A moment bootstrap for the extended Hubbard model on the chain at n = 5/6

Spin-½ electrons move on an infinite one-dimensional lattice. The bonds are j–(j+1). Each site has two bonds.

  H = Σ_bonds [−t T_ij + V n_i n_j] + Σ_sites U d_i,

with T_ij = Σ_σ (c†_iσ c_jσ + h.c.), n_i = n_i↑ + n_i↓ and d_i = n_i↑ n_i↓. Here t = 1, V = 0.5 and U = 10. There are n = 5/6 electrons per site, and e is the ground-state energy per site. Which families of operators raise the lower bound on e most?

Bounds on e are rounded outwards (lower ones down, upper ones up). Gaps and percentages come from the rounded bounds.

For any operators O_a, the matrix ⟨O_a† O_b⟩ is positive semidefinite. The expectation values (moments) of a ground state averaged over the symmetries of H obey this. So the least energy of all symmetric moments that do, and that have the given density, is a lower bound, which a sum of squares certifies. The equation of motion
  [c_1↑, H] = −[c_0↑ + c_2↑] + 10 n_1↓ c_1↑ + 0.5 [n_0 + n_2] c_1↑
suggests which O to try.

Positive density matrices on single bonds, kept throughout, give e ≥ −0.5070. At that optimum the amplitudes g = ⟨c†_i↑ c_j↑⟩ around a site have Σg² = 2 × 0.305² ≈ 0.186, within Pauli's limit ⟨n↑⟩(1 − ⟨n↑⟩) = 0.417 × 0.583 ≈ 0.243. Operators are taken from windows: those of radius 0 to 6, counted in bonds, around the site 0 hold 1, 3, 5, 7, 9, 11 and 13 sites. Taking as O every c_i and c†_i in the largest window gains nothing at this precision. That optimum has Σg² = 2 × 0.305² ≈ 0.186. The site is empty, spin up, spin down or doubly occupied with probabilities 0.209, 0.3745, 0.3745 and 0.042, for which Cauchy–Schwarz allows 0.3745(√0.209 + √0.042)² ≈ 0.164, so no state has these moments. Adding b_iσ = (2n_i,−σ − 1)c_iσ gives −0.3224. With windows of radius 0, 1, 2, 3, 5 and 6 this bound is −0.5070, −0.3661, −0.3300, −0.3243, −0.3225 and −0.3224.

Upper bounds come from trial states. Uncorrelated sites, filled at random so as to minimize just the on-site terms, have energy 25/72. A Hartree–Fock state in a quadrupled cell (local spins up to 0.45, a net spin of 0.09 per site, densities that differ by up to 0.19 on equivalent sites) gives e ≤ −0.0139. Matrix-product states of bond dimension 16, 40 and 100 give e ≤ −0.2033, −0.2069 and −0.2074. A gap is the distance from a lower bound to −0.2074, relative to the energy 25/72 + 0.2074 ≈ 0.5546 gained over the uncorrelated sites.

Each round now tries every remaining family and keeps the best. One-site operators fill the window of radius 6, and the others that of radius 5, which has 10 bonds. Here a pair i, j is a bond; a triple i, j, k is any three connected sites; l is two bonds from i; ñ_i = n_i − 1; S is the spin. Adjoints and all spin components are included. The 3-site ρ is the density matrix of the sites 0 1 2. A ground state also has ⟨[H, O]⟩ = 0, which is tried for number-conserving O of low degree whose equation needs no new moments. Each entry is the rise of the rounded lower bound, in percent of the distance 0.1150 from −0.3224 to the upper bound, and 0 stands for anything under 0.05.
family | new moments at first | round 1 | round 2 | round 3 | round 4 | round 5 | round 6
{n_i, n_i², S_i, c†_i c_j} | 109 | 0.2 | 0 | 0 | 0 | 0 | 0
{c_i c_i, c_i c_j} | 39 | 0 | 1.0 | 0.1 | 0 | 0 | 0
ñ_i c_j | 68 | 5.7 | 4.2 | 2.9 | 3.0 | 1.7 | 1.7
S_i c_j | 92 | 27.8 | 13.9 | kept | kept | kept | kept
c†_i c_j c_j | 68 | 1.5 | 5.3 | 1.0 | 2.5 | 1.0 | 1.1
S_i S_j | 26 | 0 | 0 | 0 | 0 | 0 | 0
{c†_i b_j, b†_i b_j} | 203 | 0 | 2.4 | 2.0 | 0 | 0 | 0
S_i b_j | 92 | 14.6 | 8.1 | 9.0 | kept | kept | kept
c†_i c_j c_k | 318 | 11.7 | 2.1 | 4.6 | 4.0 | 2.3 | kept
c_i c_j c_k | 41 | 0 | 0 | 0 | 0 | 0 | 0.3
c†_i c_l | 34 | 0 | 0 | 0 | 0 | 0 | 0
S_i c_l | 86 | 2.3 | 6.0 | 3.1 | 5.5 | kept | kept
3-site ρ | 47 | 39.6 | kept | kept | kept | kept | kept
⟨[H, O]⟩ = 0 | 0 | no equations | 0 | 0.2 | 0.1 | 0.1 | 0
Once 3-site ρ is in, the gain from c†_i c_j c_j grows from 1.5% to 5.3%. Once 3-site ρ is in, the gain from S_i c_l grows from 2.3% to 6.0%. Most of what c†_i c_j c_k offered in round 1 is also supplied by 3-site ρ.

In the ladder each row adds to those above it. The last columns are some uncertified means at one optimum. Sums and limits use their unrounded values.
added | moments | largest matrix | seconds for this solve alone | lower bound | gap | d_i | T_ij | n_i n_j | S_i·S_j | Σg² | its Cauchy–Schwarz limit
bonds only | 10 | 4 | <0.1 | −0.5070 | 54% | 0.042 | 1.219 | 0.582 | −0.437 | 0.186 | 0.164
c_i | 21 | 13 | <0.1 | −0.5070 | 54% | 0.042 | 1.219 | 0.582 | −0.437 | 0.186 | 0.164
b_i | 43 | 26 | <0.1 | −0.3224 | 21% | 0.025 | 0.889 | 0.633 | −0.440 | 0.099 | 0.139
3-site ρ | 90 | 26 | <0.1 | −0.2769 | 13% | 0.025 | 0.841 | 0.632 | −0.313 | 0.088 | 0.139
S_i c_j | 174 | 46 | 0.2 | −0.2609 | 9.6% | 0.024 | 0.817 | 0.634 | −0.298 | 0.083 | 0.137
S_i b_j | 322 | 66 | 0.7 | −0.2506 | 7.8% | 0.023 | 0.803 | 0.635 | −0.296 | 0.081 | 0.137
S_i c_l | 517 | 84 | 0.8 | −0.2443 | 6.7% | 0.023 | 0.789 | 0.636 | −0.294 | 0.078 | 0.135
c†_i c_j c_k | 1204 | 138 | 5 | −0.2416 | 6.2% | 0.022 | 0.783 | 0.637 | −0.291 | 0.077 | 0.135
ñ_i c_j | 1442 | 158 | 9 | −0.2396 | 5.8% | 0.022 | 0.779 | 0.638 | −0.291 | 0.076 | 0.134
A spin with two neighbours has Σ_j S_i·S_j ≥ −1. In the row 'b_i', a site holds a spin with probability 0.783, which allows −0.783, yet the sum is −0.880. The later rows respect this to 0.01.

From the bound −0.2396 after round 6, leaving out c_i costs 0.0148; S_i c_j costs 0.0138; b_i costs 0.0084; S_i b_j costs 0.0081; S_i c_l costs 0.0030; c†_i c_j c_k costs 0.0027; 3-site ρ costs 0.0027; ñ_i c_j costs 0.0020.

The gap 0.0322 of the best bound splits among the terms of H by the difference of their uncertified means:
term | coefficient per site | mean in the bound | in the best trial state | part of the gap
d_i | 10 | 0.0221 | 0.0212 | −0.009
T_ij | −1 | 0.7794 | 0.7421 | 0.037
n_i n_j | 0.5 | 0.6379 | 0.6450 | 0.004

Result: −0.2396 ≤ e ≤ −0.2074, a gap of 5.8%. The best mean-field energy found, −0.0139, is too high by 0.1935 to 0.2257.